Is BaCl₂ linear or bent?

Let ρ be the departure of the Cl–Ba–Cl angle of BaCl₂ from 180°, in radians, and model the bend as motion in a whole plane with radius ρ. In cm⁻¹,

H = −0.183∇² + V, V = −1873.2ρ² + 1328.3ρ⁴.

V was fitted to MP2/def2-TZVPP energies along a relaxed scan, cut at ρ = 0.9 to suit the fit (rms error 8 cm⁻¹), and K = 0.183 comes from the mass-weighted length of that path's inner part; the rounded numbers define H. Its levels E(n, ℓ) have n radial nodes and angular momentum ℓ. Bound γ = 1 − 4[E(0,1) − E(0,0)]/[E(1,0) − E(0,0)], which is −1 for a harmonic linear molecule and +1 for a rigidly bent one. All claims are about this model, not about experiment.

Bounds, including derived ones, are rounded outwards (lower ones down, upper ones up). Slacks come from the printed numbers.

V is lowest, −660.41, at an angle of 131.9°. Put t = ρ². The uncertainty relation in sector ℓ is ⟨−∇²⟩⟨t⟩ ≥ (ℓ + 1)², so a line under V(t) gives a bound. V exceeds its tangent at t = b by 1328.3(t − b)². For ℓ = 0, b = 0.70525 gives −660.67 + 2√(0.183·0.36715), so E(0,0) ≥ −661. For ℓ = 1, b = 0.7057 gives −661.51 + 4√(0.183·1.56262), so E(0,1) ≥ −660. For ℓ = 2, b = 0.7064 gives −662.82 + 6√(0.183·3.42224), so E(0,2) ≥ −659.

From above, the radial function ρ^p exp(−kt) has ⟨tʲ⟩ = (p + 1)…(p + j)/(2k)ʲ and kinetic energy 2Kk(1 + ℓ²/p), or 2Kk at ℓ = 0. For ℓ = 0, p = 49 and k = 35.8 give kinetic energy 13.103 and ⟨V⟩ = −1308.101 + 660.709, so E(0,0) ≤ −634.28. For ℓ = 1, p = 49 and k = 35.8 give kinetic energy 13.370 and ⟨V⟩ = −1308.101 + 660.709, so E(0,1) ≤ −634.02. For ℓ = 2, p = 49 and k = 35.8 give kinetic energy 14.172 and ⟨V⟩ = −1308.101 + 660.709, so E(0,2) ≤ −633.21.

Barta's bound, the least local energy Hψ/ψ of a nodeless radial function, can follow the shape of V. The function exp(−54.2t)(1 + 2.41t)^60 has local energy

(−66.1728 − 7663.99t + 9817.16t² − 16966.8t³ + 7714.9t⁴)/(1 + 2.41t)²,

which dips to −635.11 at t = 0.38 and −635.54 at t = 0.73. The table gives its minimum, checked by Sturm's theorem, and each bound's slack, which is its distance to the opposite bound in the last row of the final table, relative to the zero-point energy 25.99.

ℓ | Barta's function | bound | slack | slack of the tangent | slack from above
0 | exp(−54.2t)(1 + 2.41t)^60 | −635.6 | 4.5% | 102% | 0.55%
1 | ρ exp(−54.3t)(1 + 2.34t)^60 | −635.3 | 4.4% | 99% | 0.52%
2 | ρ² exp(−54.4t)(1 + 2.27t)^60 | −634.6 | 4.8% | 99% | 0.55%

E(1,0) has a node, so Barta's bound does not reach it. Write V = −1148.84667 + 597.438ρ² + 1328.3(ρ² − 0.93)², and replace the square of R = ρ² − 0.93 by RPR ≤ R², where P projects on N states of the oscillator in front, as Bazley and Fox do. That lowers every level and leaves a finite matrix. With Ritz values from above, in N + 1 states:

N | E(0,0) | E(0,1) | E(0,2) | E(1,0) | γ | time
4 | [−961, −317] | [−941, −351] | [−920, −380] | [−919, −164] | no bound | 20 ms
8 | [−796, −542] | [−776, −560] | [−755, −575] | [−752, −410] | no bound | 20 ms
12 | [−645, −630] | [−636.7, −632.4] | [−634.4, −632.7] | [−612, −558] | [−1.8, 1.0] | 20 ms
16 | [−634.444, −634.412] | [−634.168, −634.152] | [−633.367, −633.349] | [−583.8, −582.6] | [0.9769, 0.9812] | 20 ms
20 | [−634.42241, −634.42200] | [−634.15456, −634.15440] | [−633.35189, −633.35185] | [−582.8619, −582.8570] | [0.979207, 0.979255] | 40 ms
24 | [−634.42209, −634.42207] | [−634.15444, −634.15443] | [−633.35187, −633.35186] | [−582.85782, −582.85779] | [0.979236, 0.979240] | 40 ms

So in this model BaCl₂ is close to the bent limit. Its ground level lies below the barrier to linearity, by about 634 cm⁻¹. E(1,0) − E(0,2), which is zero for an oscillator, lies in [50.494, 50.495].

Gaps and ratios use the printed bounds unless stated. Intermediate decimals and uncertified values are each rounded from full precision. The verdict uses the row N = 24.